Bounds on the magnetization curve of the mixed-spin (1/2, 3/2) Heisenberg antiferromagnet on a planar tiling (3³.4; 3.4.3.4.3.4.3.4.3.4.3.4), J = (1, 1/3)

Spins 1/2 (A sites) and 3/2 (B sites) sit on an infinite planar tiling with the polygons (3³.4; 3.4.3.4.3.4.3.4.3.4.3.4) around its vertices. Its 2D cell has seven sites (A, B1 to B6), and B1(1,0) is B1 shifted by (1,0) cells. Each cell's 18 bonds form two symmetry classes:
class 1, J₁ = 1: B1–B3, B1–B4, B2–B5, B2–B6, B3–B4, B5–B6 (making triangles)
class 2, J₂ = 1/3: A–B1, A–B1(1,0), A–B2, A–B2(1,0), A–B3(1,0), A–B3(1,−1), A–B4, A–B4(1,−1), A–B5, A–B5(0,1), A–B6(1,0), A–B6(0,1) (making a connected net)
H = Σ J Sᵢ·Sⱼ − h Σ Sᶻᵢ counts each bond once, with ħ = 1. Bound the ground-state energy per site e at every h ≥ 0, and the field h* at which all spins become polarized.

Decimal bounds and ranges are rounded outwards (lower ends down, upper ends up). Gaps and the trial energy's size come from the rounded bounds.

Let c₁, c₂ be the mean of ⟨S·S⟩ over each class, and m that of ⟨Sᶻ⟩, which by site letter is m = (1/7)m(A) + (6/7)m(B). Then e = (6/7)c₁ + (4/7)c₂ − hm. A piece with total spin T has Tᶻ ≤ T, so any rising line under its levels, plotted against T, is an operator inequality in Tᶻ. Averaged over the piece's symmetry copies, it holds for these means in any state. S₁, S₂, … are a piece's spins as listed, and a sum of spins shares its letter with its quantum number.

The bond B1–B3 has levels −15/4, −11/4, −3/4, 9/4 at T = 0, 1, 2, 3, so c₁ ≥ max[−15/4, 2m(B) − 15/4, 4m(B) − 19/4, 6m(B) − 27/4].
The bond A–B1 has levels −5/4, 3/4 at T = 1, 2, so c₂ ≥ max[−5/4, 2m(A) + 2m(B) − 13/4].
(a) On the triangle {B1, B3, B4}, T = S₁+S₂+S₃ gives S₁·S₂ + S₁·S₃ + S₂·S₃ = (1/2)T(T+1) − 45/8. Its lowest level for each T is −21/4, −15/4, −5/4, 9/4, 27/4 at T = 1/2, 3/2, 5/2, 7/2, 9/2, and Tᶻ averages to 3m(B). So
  3c₁ ≥ max[−21/4, (9/2)m(B) − 6, (15/2)m(B) − 15/2, (21/2)m(B) − 10, (27/2)m(B) − 27/2].
(b) On the triangle {A, B1, B4}, T = S₁+S₂+S₃ gives S₁·S₂ + S₁·S₃ + S₂·S₃ = (1/2)T(T+1) − 33/8. Its lowest level for each T is −15/4, −9/4, 1/4, 15/4 at T = 1/2, 3/2, 5/2, 7/2, and Tᶻ averages to m(A) + 2m(B). So
  c₁ + 2c₂ ≥ max[−15/4, (3/2)m(A) + 3m(B) − 9/2, (5/2)m(A) + 5m(B) − 6, (7/2)m(A) + 7m(B) − 17/2].
(c) On the bow tie {A, B1, B4, B2, B5}, K = S₂+S₃, L = S₄+S₅, M = K+L and T = S₁+M give 4S₁·M + S₄·S₅ + S₂·S₃ = 2T(T+1) − 2M(M+1) + (1/2)L(L+1) + (1/2)K(K+1) − 9. Its lowest level for each T is −21/2, −23/2, −23/2, −23/2, −21/2, −19/2, 33/2 at T = 1/2, 3/2, 5/2, 7/2, 9/2, 11/2, 13/2, and Tᶻ averages to m(A) + 4m(B). So
  2c₁ + 16c₂ ≥ max[−23/2, m(A) + 4m(B) − 15, 26m(A) + 104m(B) − 305/2].

Minimizing e under these, with c₁ ≤ 9/4, c₂ ≤ 3/4, |m(A)| ≤ 1/2 and |m(B)| ≤ 3/2, gives a broken line:
h | optimal c₁, c₂ | optimal m(A), m(B) | e ≥
0 to 11/8 | −7/4, −1/2 | 1/2, 1/6 | −25/14 − (3/14)h
11/8 to 33/19 | −27/20, −11/20 | 1/2, 13/30 | −103/70 − (31/70)h
33/19 to 55/21 | −5/4, −9/16 | 5/12, 1/2 | −39/28 − (41/84)h
55/21 to 55/19 | −13/12, −7/12 | 11/30, 17/30 | −53/42 − (113/210)h
55/19 to 385/101 | −5/12, −2/3 | 1/30, 5/6 | −31/42 − (151/210)h
385/101 to 127/33 | −193/732, −251/366 | −1/122, 107/122 | −1583/2562 − (641/854)h
127/33 to 487/105 | 3/4, −43/57 | −9/38, 7/6 | 169/798 − (257/266)h
487/105 to 689/137 | 225/116, −49/58 | −21/58, 83/58 | 479/406 − (477/406)h
689/137 to 589/87 | 711/332, −143/166 | −67/166, 245/166 | 223/166 − (1403/1162)h
above 589/87 | 9/4, 3/4 | 1/2, 3/2 | 33/14 − (19/14)h
As e is concave in h, and its slope is at least −19/14, only the corners need proof, each by a positive combination of the inequalities. For example:
  h = 0: e = (11/14)c₁ + (1/14)(c₁ + 8c₂) ≥ −11/8 − 23/56 = −25/14
  h = 385/101: e = (220/707)(2c₁ − 7m(B)) + (11/101)(2c₁ + 4c₂ − 5m(A) − 10m(B)) + (12/707)(c₁ + 8c₂) ≥ −4400/2121 − 132/101 − 69/707 = −7379/2121
  h = 589/87: e = (68/203)(2c₁ − 9m(B)) + (47/609)(2c₁ + 4c₂ − 7m(A) − 14m(B)) + (20/609)(c₁ + 8c₂ − 13m(A) − 52m(B)) ≥ −612/203 − 799/609 − 1525/609 = −4160/609

Trial states give upper bounds. In the cone state the spins have azimuth 0° at A, 120° at B1, 120° at B2, 0° at B3, 240° at B4, 240° at B5, 0° at B6, advancing by 120° and 240° per cell along the axes, and one polar angle θ. So e ≤ −(33/28) sin²θ + (33/14) cos²θ − (19/14)h cos θ, which is least at cos θ = (19/99)h, up to 1.
State 1 has each class-1 triangle at its lowest level with T = Tᶻ = 1/2, shared equally by its sites, and the other spins down: c₁ = −7/4, c₂ = −1/12 and m = 1/14, so e ≤ −65/42 − (1/14)h.
State 2 has each class-1 triangle at its lowest level with T = Tᶻ = 1/2, shared equally by its sites, and the other spins up: c₁ = −7/4, c₂ = 1/12 and m = 3/14, so e ≤ −61/42 − (3/14)h.
State 3 has each class-1 triangle at its lowest level with T = Tᶻ = 3/2, shared equally by its sites, and the other spins up: c₁ = −5/4, c₂ = 1/4 and m = 1/2, so e ≤ −13/14 − (1/2)h.
State 4 has each class-1 triangle at its lowest level with T = Tᶻ = 5/2, shared equally by its sites, and the other spins down: c₁ = −5/12, c₂ = −5/12 and m = 9/14, so e ≤ −25/42 − (9/14)h.
State 5 has each class-1 triangle at its lowest level with T = Tᶻ = 7/2, shared equally by its sites, and the other spins down: c₁ = 3/4, c₂ = −7/12 and m = 13/14, so e ≤ 13/42 − (13/14)h.
State 6 has A down and the rest up: c₁ = 9/4, c₂ = −3/4 and m = 17/14, so e ≤ 3/2 − (17/14)h.
State 7 has all spins up: c₁ = 9/4, c₂ = 3/4 and m = 19/14, so e ≤ 33/14 − (19/14)h.

The pieces are added one at a time below. Gaps are relative to 1.547, the size of the trial energy at h = 0. The last column is what the inequalities allow once e is at most the trial energy, before that is rounded.
h | e ≥ from bonds | with (a) | with (b) | with (c) | e ≤ | gap | m over its saturated value
0 | −3.929 | −2.215 | −2.072 | −1.786 | −1.547 (state 1) | 15% | ≤ 0.29
1 | −4.000 | −2.429 | −2.239 | −2.000 | −1.666 (state 2) | 22% | ≤ 0.45
2 | −4.072 | −2.786 | −2.500 | −2.370 | −1.928 (state 3) | 29% | 0.05 to 0.63
3 | −4.572 | −3.286 | −2.953 | −2.896 | −2.523 (state 4) | 24% | 0.20 to 0.79
4 | −5.072 | −4.024 | −3.691 | −3.653 | −3.404 (state 5) | 16% | 0.39 to 0.92
5 | −5.643 | −4.953 | −4.715 | −4.695 | −4.571 (state 6) | 8.0% | 0.68 to 0.95
6 | −6.500 | −6.072 | −5.929 | −5.902 | −5.785 (state 7) | 7.6% | 0.82 to 1.00

Above h = 589/87 the lower bound equals the polarized state's energy, so h* ≤ 589/87. The cone is lower than that state up to h = 99/19. Small tilts εu, with u = 9, −2, −2, 1, 1, 1, 1 on A, B1, B2, B3, B4, B5, B6 and reversed with each step along the second axis, do better. As Σ(uᵢ − uⱼ)² is 36 and 1140 by class, they change a cell's energy by ε²/2 times hΣSᵢuᵢ² − ΣJSᵢSⱼ(uᵢ − uⱼ)² = (117/2)h − 366, which is negative for h < 244/39. So 6.256 ≤ h* ≤ 6.771.